Two protons and five neutrons in the 0f7/2 shell with a Gaussian force: bounds on the lowest I = 17/2, T = 3/2 level

Two protons and five neutrons occupy one j = 7/2 orbit, a finite basis of 16 states, as in the simplest model of ⁴⁷Ti on a ⁴⁰Ca core. In MeV,
H = −2 n₀ − 0.78 n₁ − 0.85 n₂ − 1.26 n₃ − 0.05 n₄ − 1.62 n₅ + 0.53 n₆ − 3.9 n₇,
where n_J counts the pairs of angular momentum J = 0, …, 7 (isospin 1 for even J, 0 for odd). The pair energies come, scaled and rounded, from an attraction ∝ exp(−r²/μ²) in even partial waves, and a repulsion half as strong in odd ones, with μ = 1.5 in units of the oscillator length. Bound E, the lowest of the eight levels with total spin I = 17/2 and isospin T = 3/2.

Bounds are rounded outwards (lower ones down, upper ones up), and the certificate's collected terms down. Gaps and percentages come from the printed numbers.

⟨H⟩ depends only on the mean n_J ≥ 0, so minimizing it under any conditions that every state obeys bounds E from below. There are 7·6/2 = 21 pairs, so E ≥ 21·(−3.9) = −81.9. Written as a sum over pairs, T² fixes Y = n₀ + n₂ + n₄ + n₆ at T(T + 1)/2 + 3·7·5/8 = 15. Likewise I² fixes X = 2 n₁ + 6 n₂ + 12 n₃ + 20 n₄ + 30 n₅ + 42 n₆ + 56 n₇ at I(I + 1) + 7·5·j(j + 1) = 323/4 + 2205/4 = 632. These sum rules give −35.57, at n₀ = 167/21, n₆ = 148/21 and n₇ = 6.

The square of the rank-k multipole operator (k = 2, …, 7) can't be negative. Recoupled into pairs, it is G_k = 7 + 2 Σ R_k(J) n_J ≥ 0, with R_k(J) = −8(−1)^J{7/2 7/2 J; 7/2 7/2 k} (a 6j symbol). The isovector one (k ≥ 1) is G′_k = 21 + 2 (Σ_(J even) − 3 Σ_(J odd)) R_k(J) n_J ≥ 0. The SO(5) quasi-spin Casimir gives n₀ = [(7 − v)(15 − v)/4 + t(t + 1) − 15/4]/8 at seniority v and reduced isospin t. State counting allows (v, t) = (3, 1/2), (5, 3/2) and (5, 1/2), with n₀ = 9/8, 5/8 and 1/4, so 1/4 ≤ n₀ ≤ 9/8.

Of these 15 inequalities the minimum violates six. Each step imposes the violated one that raises the bound most. Only the closest runners-up are named, and bounds come from the unrounded minima.
1. G′₁ = 21 − (126 n₀ − 354 n₁ + 102 n₂ − 234 n₃ + 46 n₄ − 18 n₅ − 42 n₆ + 294 n₇)/63 is −18.2 there. Imposing G′₁ ≥ 0 gives E ≥ −27.11, at n₀ ≈ 6.25, n₁ ≈ 1.33, n₆ ≈ 8.75 and n₇ ≈ 4.67. In its place, G₇ (which was −8.9) would give −28.24, n₀ ≤ 9/8 would give −29.29 and G₃ (which was −14) would give −31.37.
2. Imposing n₀ ≤ 9/8 gives E ≥ −22.40, at n₀ = 9/8, n₁ ≈ 1.33, n₂ ≈ 5.97, n₆ ≈ 7.90 and n₇ ≈ 4.67. In its place, G₃ (which was −14) would give −23.45, G₇ (which was −3.5) would give −24.27 and G₅ (which was −7.6) would give −24.96.
3. G₃ = 7 − (462 n₀ + 286 n₁ + 22 n₂ − 186 n₃ − 202 n₄ + 6 n₅ + 238 n₆ − 98 n₇)/231 is −3.62 there. Imposing G₃ ≥ 0 gives E ≥ −22.09, at n₀ = 9/8, n₂ ≈ 5.61, n₃ ≈ 1.63, n₄ ≈ 0.595, n₆ ≈ 7.67 and n₇ ≈ 4.37.
4. G₄ = 7 + (1386 n₀ + 506 n₁ − 462 n₂ − 606 n₃ + 154 n₄ + 618 n₅ − 462 n₆ + 98 n₇)/693 is −0.278 there. Imposing G₄ ≥ 0 gives E ≥ −22.06, at n₀ = 9/8, n₁ ≈ 0.0853, n₂ ≈ 5.53, n₃ ≈ 1.52, n₄ ≈ 0.731, n₆ ≈ 7.62 and n₇ ≈ 4.39.
Now all 15 hold. For a certificate, subtract the conditions with rounded multipliers, collect terms, and give all 21 pairs the lowest coefficient:
H ≥ H − 0.40485 G′₁ − 0.88618 (9/8 − n₀) − 0.13593 G₃ − 0.092354 G₄ − 2.7694 (Y − 15) − 0.016159 (X − 632)
≥ 40.6566 − 2.9864 n₀ − 2.9864 n₁ − 2.9864 n₂ − 2.9864 n₃ − 2.9864 n₄ − 2.2993 n₅ − 2.9864 n₆ − 2.9864 n₇
≥ 40.6566 − 21·2.9864 ≥ −22.06.
Leaving out one group at a time, the linear program falls to −27.64 without the G′_k, to −22.78 without seniority, to −22.40 without the odd-rank G_k and to −22.09 without the even-rank G_k.

Trial states in this sector bound E from above. One of greatest G₂, with n_J ≈ 0.81, 0.67, 3.06, 0.82, 3.89, 1.21, 7.24, 3.29, gives E ≤ −16.94. The best I = 17/2, T = 3/2 vector in 25 determinants (10 ms), with n_J ≈ 0.80, 0.58, 3.01, 0.94, 4.04, 1.16, 7.15, 3.31, gives E ≤ −17.03. The best vector's excess of 5.03 MeV over −22.06 comes from the certificate's terms (multiplier times value in the unrounded state), led by 0.40485·7.96 for G′₁ (64%), 0.6871·1.16 for n₅ (16%), 0.13593·2.68 for G₃ (7%), 0.092354·3.84 for G₄ (7%) and 0.88618·0.321 for (9/8 − n₀) (6%).

For O of the form a†a†a† (T1) or a†a†a (T2), the three-body terms of O†O + OO† ≥ 0 cancel, which leaves 37 matrix conditions on the n_J, of size ≤ 8. Step 4 violates 18, above all T2 at rank 1/2 and isospin 1/2. That one implies −52 n₀ + 12 n₁ − 7 n₂ + 21 n₃ + 125 n₄ + 49 n₅ − 72 n₆ + 37 n₇ ≥ 0, where step 4 has −359, and this cut alone gives −21.60. With all 37, a minimum (uncertified) has n_J ≈ 1.13, 0.46, 3.49, 0.89, 3.44, 0.82, 6.94, 3.83.
conditions | E ≥ | gap | time
sum rules | −35.57 | 727% | <1 ms
linear program | −22.06 | 197% | 2 ms
+ T1 | −21.26 | 166% | 30 ms
+ T2 | −19.46 | 95% | 70 ms
Gaps to the upper bound are shares of the 2.55 MeV of binding below −14.48, the mean energy of all T = 3/2 states. So −19.46 ≤ E ≤ −17.03 MeV, with the lower bound from the T2 row, whose own certificate isn't printed.

Nearby spins have these numbers of levels, two lower bounds and upper bound.
I | levels | linear program | + T1, T2 | E ≤
9/2 | 14 | −23.05 | −20.63 | −18.38
11/2 | 14 | −22.90 | −20.42 | −18.55
13/2 | 12 | −22.55 | −20.03 | −17.36
15/2 | 11 | −22.51 | −19.87 | −17.76
17/2 | 8 | −22.06 | −19.46 | −17.03
19/2 | 6 | −21.74 | −19.06 | −17.01
21/2 | 4 | −20.97 | −18.33 | −16.06
23/2 | 3 | −20.60 | −17.84 | −15.96
A further trial vector, of unrestricted spin, puts the lowest T = 3/2 level at or below −19.23. Run on all 14 possible spins, listed or not, the linear program excludes none. Adding T1 and T2 leaves I ≤ 17/2, the least bound among the rest being −19.06 at I = 19/2.